Proving the ground-state spin of a wheel with 6 spokes as a site energy varies

The seven sites have one orbital each, and the 12 bonds are 1–2–…–7, 1–6, 1–7, 2–7, 3–7, 4–7 and 5–7. The Hamiltonian is H = −t Σ hᵢⱼ + U Σ nᵢ↑nᵢ↓, where hᵢⱼ = Σσ (c†ᵢσ cⱼσ + h.c.) hops along a bond. Here t = 1 and U = 6, so energies are in units of t.

Let H(λ) be this Hamiltonian with the energy of sites 1, 2 and 3 raised by λ. E(S) is the finite model's lowest energy with eight electrons and total spin S. Which spin is lowest at each point of 1.5 ≤ λ ≤ 6?

Lower bounds are rounded down, intervals where the spin is proved are rounded inwards, and those that contain a crossing outwards. Percentages come from the printed intervals.

Values on a grid prove nothing in between, but each E is a minimum of functions linear in λ, and so is concave. It therefore lies above the chord through any two lower bounds, between their points, and below the straight line ⟨H(λ)⟩ of any one trial state, whose slope is that state's occupation of the shifted sites. The lower bounds below come from verified Cholesky factorizations (the numbers of multiplets are 490 for S = 0 and 588 for S = 1; 1.4 s in all), and the lines from the lowest state at each point, rounded upwards.

λ | E(0) ≥ | line above E(0) | E(1) ≥ | line above E(1) | other spins ≥
1.5 | 5.6887 | 1.0006 + 3.1256λ | 5.8514 | 1.3183 + 3.0222λ | 6.4372
2.5 | 8.7551 | 1.2182 + 3.0148λ | 8.8115 | 1.5623 + 2.8998λ | 9.4478
3 | 10.2468 | 1.5647 + 2.8941λ | 10.2451 | 1.7459 + 2.8331λ | 10.9337
3.5 | 11.6700 | 1.8857 + 2.7956λ | 11.6422 | 2.0098 + 2.7522λ | 12.4053
4 | 13.0384 | 2.3456 + 2.6733λ | 12.9937 | 2.3944 + 2.6499λ | 13.8594
4.5 | 14.3376 | 3.0084 + 2.5177λ | 14.2877 | 2.9387 + 2.5221λ | 15.2907
5 | 15.5497 | 3.9269 + 2.3246λ | 15.5117 | 3.6585 + 2.3707λ | 16.5867
5.4 | 16.4444 | 4.8573 + 2.1458λ | 16.4338 | 4.3444 + 2.2389λ | 17.5735
5.5 | 16.6566 | 5.1167 + 2.0982λ | 16.6560 | 4.5278 + 2.2052λ | 17.8144
6 | 17.6436 | 6.5658 + 1.8464λ | 17.7165 | 5.4933 + 2.0373λ | 18.9895

The lines above E(0) from λ = 1.5 and 2.5 meet at λ ≈ 1.9639, at a height of 7.1390. The nearest rival chord, under E(1), is at 7.2246 there and clears both ends too, so S = 0 on that whole interval. Between λ = 2.5 and 3, the chord under E(1) minus the line 1.2182 + 3.0148λ above E(0) goes from 0.0563 to −0.0175, which gives S = 0 from 2.5 up to 2.881. Between λ = 3 and 2.5, the chord under E(0) minus the line 1.7459 + 2.8331λ above E(1) goes from 0.0016 to −0.07355, which gives S = 1 from 3 down to 2.99. The points were chosen one at a time, each near the middle of a long stretch that was still open. Using every interval's chords and the lines from its two ends, they decide this much:

point added | proved | share of the range left open
1.5 and 6 | S = 0 on (1.5, 1.83) and (5.91, 6) | 91%
4 | S = 0 on (1.5, 2.1) and (5.86, 6); S = 1 on (3.85, 4.12) | 78%
3 | S = 0 on (1.5, 2.32) and (5.86, 6); S = 1 on (3, 3.03) and (3.69, 4.12) | 68%
5 | S = 0 on (1.5, 2.32) and (5.8, 6); S = 1 on (3, 3.03), (3.69, 4.32) and (4.74, 5.13) | 54%
2.5 | S = 0 on (1.5, 2.92) and (5.8, 6); S = 1 on (2.99, 3.03), (3.69, 4.32) and (4.74, 5.13) | 40%
5.5 | S = 0 on (1.5, 2.92) and (5.54, 6); S = 1 on (2.99, 3.03), (3.69, 4.32), (4.74, 5.24) and (5.48, 5.5) | 32%
3.5 | S = 0 on (1.5, 2.92) and (5.54, 6); S = 1 on (2.99, 4.32), (4.74, 5.24) and (5.48, 5.5) | 17%
4.5 | S = 0 on (1.5, 2.92) and (5.54, 6); S = 1 on (2.99, 5.24) and (5.48, 5.5) | 7.8%
5.4 | S = 0 on (1.5, 2.92) and (5.54, 6); S = 1 on (2.99, 5.5) | 2.4%

The singlet and the triplet cross somewhere in 2.92 ≤ λ ≤ 2.99. At λ = 3 their lines' slopes are 2.8941 and 2.8331, so raising λ favours the triplet. The triplet and the singlet cross somewhere in 5.50 ≤ λ ≤ 5.54. At λ = 5.5 their lines' slopes are 2.2052 and 2.0982, so raising λ favours the singlet.